Free energy of the spin-½ Heisenberg model on the checkerboard lattice with two types of bond at T = 3

The infinite checkerboard lattice has sites A and B in each cell (x,y). With a bare letter meaning cell 0, the bonds of type 1 are the translates of A–B, A–B(1,0), A–B(0,−1) and A–B(1,−1); those of type 2 are the translates of A–A(1,0) and B–B(0,1). Each site has Pauli matrices σ = (X, Y, Z), and H is the sum of σᵢ·σⱼ over bonds of type 1 and −(1/2) σᵢ·σⱼ over bonds of type 2. Bound f = −T ln tr e^(−H/T) per site.

Bounds are rounded outwards (lower ones down, upper ones up). Gaps and their scale Δ come from the printed numbers, and Δ is rounded up.

Cover the lattice with copies of a tile of N sites. The product of their Gibbs states gives Nf ≤ −T ln tr e^(−H_tile/T) + ⟨cut bonds⟩ (Gibbs–Bogoliubov). For a lower bound, put bonds related by H's symmetries in one class, and divide each coupling in the tile by the share of its class that the tiles keep. H is then the mean of that tiling's symmetric images, and as f is concave in H, Nf is at least the scaled tile's free energy.

The tile 1 = A, 2 = B has these levels.
total spin 0: −3
total spin 1: 1
The trace is e^(1) + 3e^(−1/3) ≈ 4.8679, and the cut bonds average zero, so f ≤ −2.3739. It lacks a class of bond, and so gives no lower bound.

The tile 1 = B(0,−1), 2 = A(−1,0), 3 = A, 4 = B, repeated by (2,0) and (1,1), has these levels.
total spin 0: −9, 3
total spin 1: −5, 1 (×2)
total spin 2: 3
The trace is e^(3) + 3e^(5/3) + 6e^(−1/3) + 6e^(−1) ≈ 42.475, so f ≤ −2.8116. Scaling 1–2, 1–3, 2–3, 1–4, 2–4, 3–4 by 2 makes the trace e^(6) + 3e^(10/3) + 6e^(−2/3) + 6e^(−2) ≈ 491.4, so f ≥ −4.6480.

The tile 1 = B(0,−1), 2 = A(−1,0), 3 = A, 4 = B, 5 = B(1,0), 6 = A(0,1), repeated by (3,0) and (2,1), has these levels.
total spin 0: the characteristic polynomial has the factor E³ + 16E² + 20E − 192, and the levels are −13.452, −5.261, −2, 0, 2.713
total spin 1: −10.155, −6.823, −5.590, −3.629, −2.287, 1.390, 1.877, 2, 5.217
total spin 2: the characteristic polynomial has the factor E³ − 14E + 4, and the levels are −3.877, 0.287, 3 − √3, 3.590, 3 + √3
total spin 3: 6
With them unrounded, the trace is e^(4.48) + 3e^(3.39) + 3e^(2.27) + 3e^(1.86) + e^(1.75) + … ≈ 286.3, so f ≤ −2.8285. Scaling 1–2, 1–3, 2–4, 3–4, 3–5, 4–6, 5–6 by 12/7 and 2–3, 1–4 by 3 makes the trace e^(8.095) + 3e^(6.21) + 3e^(4.28) + 3e^(3.54) + e^(3.37) + … ≈ 5225.8, so f ≥ −4.2807.

These are the bounds from the tiles found to keep the most squared coupling, with times that leave out that search.
N | bonds kept | f ≥ | f ≤ | time
2 | 1 of 6 | – | −2.3739 | <0.01 s
4 | 6 of 12 | −4.6480 | −2.8116 | <0.01 s
6 | 9 of 18 | −4.2807 | −2.8285 | 0.01 s
8 | 14 of 24 | −4.1545 | −2.9216 | 0.03 s
10 | 18 of 30 | −4.0023 | −2.9193 | 0.1 s
12 | 23 of 36 | −3.9026 | −2.9876 | 2 s

Now order the sites by y, then x, then letter. Give each a shield, a few earlier sites, and let h be its bonds to earlier sites. By strong subadditivity, f is at least the mean over sites of ⟨h⟩ − T[S(site and shield) − S(shield)]. Each term alone is at least −T ln λmax(R), where R is e^(−h/T) traced over the site.
A has the earlier neighbours A(−1,0), B(1,−1), B(0,−1), and R has eigenvalues 2.075 (×2), 3.034 (×4), 3.870 (×2). Its shield then grows by B(2,−1), B(−1,0), B(3,−1).
B has the earlier neighbours A, A(−1,0), B(0,−1), and R has eigenvalues 2.075 (×2), 3.034 (×4), 3.870 (×2). Its shield then grows by B(−1,0), B(−2,0), B(1,−1).
So −(3/2) ln(3.870 × 3.870) gives f ≥ −4.06. The Markov entropy decomposition instead minimizes that mean over density matrices that agree wherever their images under H's symmetries overlap, with shields grown to k sites. Its gap to the best tiling's f ≤ −2.9876 is given relative to Δ = 1.45, the most that the best lower bound lets f lie below −T ln 2.
k | unknown averages | f ≥ | gap/Δ | time
3 | 11 | −3.7258 | 51% | 0.1 s
4 | 42 | −3.5974 | 42% | 0.4 s
5 | 162 | −3.5555 | 39% | 2 s
6 | 588 | −3.5197 | 37% | 12 s

These are some uncertified averages in the density matrices that attain those bounds, with a dash where none of them holds the sites.
average | k = 3 | k = 4 | k = 6
⟨XX⟩ on A, B | −0.451 | −0.428 | −0.406
⟨XX⟩ on A, A(1,0) | 0.279 | 0.269 | 0.252
⟨ZZ⟩ on A, B(2,−1) | −0.469 | −0.268 | −0.191
⟨ZZ⟩ on A(−1,0), B(2,−1) | – | −0.471 | −0.170
⟨ZZ⟩ on B(1,−1), B(0,−1) | 0.333 | 0.249 | 0.217
⟨ZZ⟩ on B(0,−1), B(2,−1) | – | 0.278 | 0.154
⟨ZZ⟩ on B(0,−1), B(−1,0) | – | 0.321 | 0.196

With translations as the only lattice symmetry, k = 5 gives −3.5608. For comparison, the high-temperature series −T ln 2 − (27/8)T⁻¹ − (39/8)T⁻² + (213/64)T⁻³ is no bound. It is set beside the bounds on f here.
T | k = 5 ≥ | tiles ≤ | series
12 | −8.633 | −8.528 | −8.631
6 | −4.850 | −4.606 | −4.841
3 | −3.556 | −2.987 | −3.623
3/2 | −3.456 | −2.537 | −4.470
3/4 | −3.537 | −2.456 | −5.798